Casimir inequalities for a spin-(½, 1, ½) Heisenberg strip with three sites, one square and four pentagons per cell

Each cell n ∈ ℤ has spins aₙ, bₙ and cₙ of lengths ½, 1 and ½ (ħ = 1), and

H = Σₙ [aₙ·bₙ − aₙ·cₙ − cₙ·bₙ₊₁ − bₙ·aₙ₊₁ − cₙ·cₙ₊₁].

Bound the ground-state energy per cell, e, in exact rationals by adding angular momenta.

Bounds and percentage ranges are rounded outwards (lower ends down, upper ends up). The gap and percentages come from the printed bounds.

Averaged over n, let x = ⟨aₙ·bₙ⟩, y = ⟨aₙ·cₙ⟩, z = ⟨cₙ·bₙ₊₁⟩, u = ⟨bₙ·aₙ₊₁⟩ and v = ⟨cₙ·cₙ₊₁⟩, so that e = x − y − z − u − v. A block here is two groups of spins, with one coupling inside each and one between them. The pairs in a group of total length A add up to [A(A + 1) − Σs(s + 1)]/2, and groups of lengths A ≥ B have a scalar product in [−B(A + 1), AB]. A block's lowest level is a linear inequality on the means, and a linear program combines these.

Single bonds give x ≥ −1, y ≤ 1/4, z ≤ 1/2, u ≤ 1/2 and v ≤ 1/4, so e ≥ −1 − 1/4 − 1/2 − 1/2 − 1/4 = −5/2 = −2.5. Such blocks of three, four, five or six gain nothing in x, y, z, u and v alone.

Bring in the uncoupled p = ⟨cₙ·aₙ₊₁⟩, which must cancel in the end:
- With a₂ + b₂ of length ½ or 3/2, −3 c₁·(a₂ + b₂) + a₂·b₂ is at least −3/4 − 1 = −7/4 or −9/4 + 1/2 = −7/4, so x − 3z − 3p ≥ −7/4.
- With c₁ + a₂ of length 0 or 1, −2 c₂·(c₁ + a₂) + c₁·a₂ is at least 0 − 3/4 = −3/4 or −1 + 1/4 = −3/4, so −2y − 2v + p ≥ −3/4.
Then e = (5/6)x + (1/6)(x − 3z − 3p) + (1/2)(−2y − 2v + p) − (1/2)z − u ≥ −5/6 − 7/24 − 3/8 − 1/4 − 1/2 = −9/4 = −2.25. An optimal point is x = −1, y = 1/4, z = 1/2, u = 1/2, v = 0, p = −1/4.

All two-group blocks of up to six among seven consecutive spins (ordered a₁, b₁, c₁, a₂, …), with 18 unknowns, give e ≥ −2.2064 from 16 inequalities, a separate certificate that is not printed. The uncoupled p was picked with hindsight, by trying subsets of the means in this program's certificate.

From above, take products of blocks in which two groups at full length are coupled to their least total spin. The projection theorem gives the moments, and a bond between blocks has their product. Periods of 1, 2 and 3 cells were searched.
- Single spins, repeated every two cells: point a₁, c₁, b₂ up and b₁, a₂, c₂ down. Then x = −1/2, y = 1/4, z = 1/2, u = 1/2 and v = −1/4, so e ≤ −3/2 = −1.5.
- Pairs: nothing lower was found.
- Up to five spins: nothing lower was found.

Numerically, weighted clusters of 10 spins certify e ≥ −1.875 (0.5 s for the best cluster tried), and a matrix-product state of bond dimension 32 certifies e ≤ −1.846 (2 s). The gap between the rational bounds −2.2064 (from all two-group blocks) and −3/2 is 0.706, about 38% of |e| ≈ 1.846. By the numerical bounds, the rational lower bound's own error is 46 to 52% of that gap.

The matrix-product state has x = −0.832, y = 0.142, z = 0.358, u = 0.405, v = 0.110 and p = −0.144 (uncertified). Its excess over −9/4 is the sum of each inequality's slack times its multiplier:

inequality | slack | multiplier | product
x ≥ −1 | 0.168 | 5/6 | 0.140
x − 3z − 3p ≥ −7/4 | 0.276 | 1/6 | 0.046
−2y − 2v + p ≥ −3/4 | 0.102 | 1/2 | 0.051
z ≤ 1/2 | 0.142 | 1/2 | 0.071
u ≤ 1/2 | 0.095 | 1 | 0.095

These products, from the rounded means, add up to 0.403.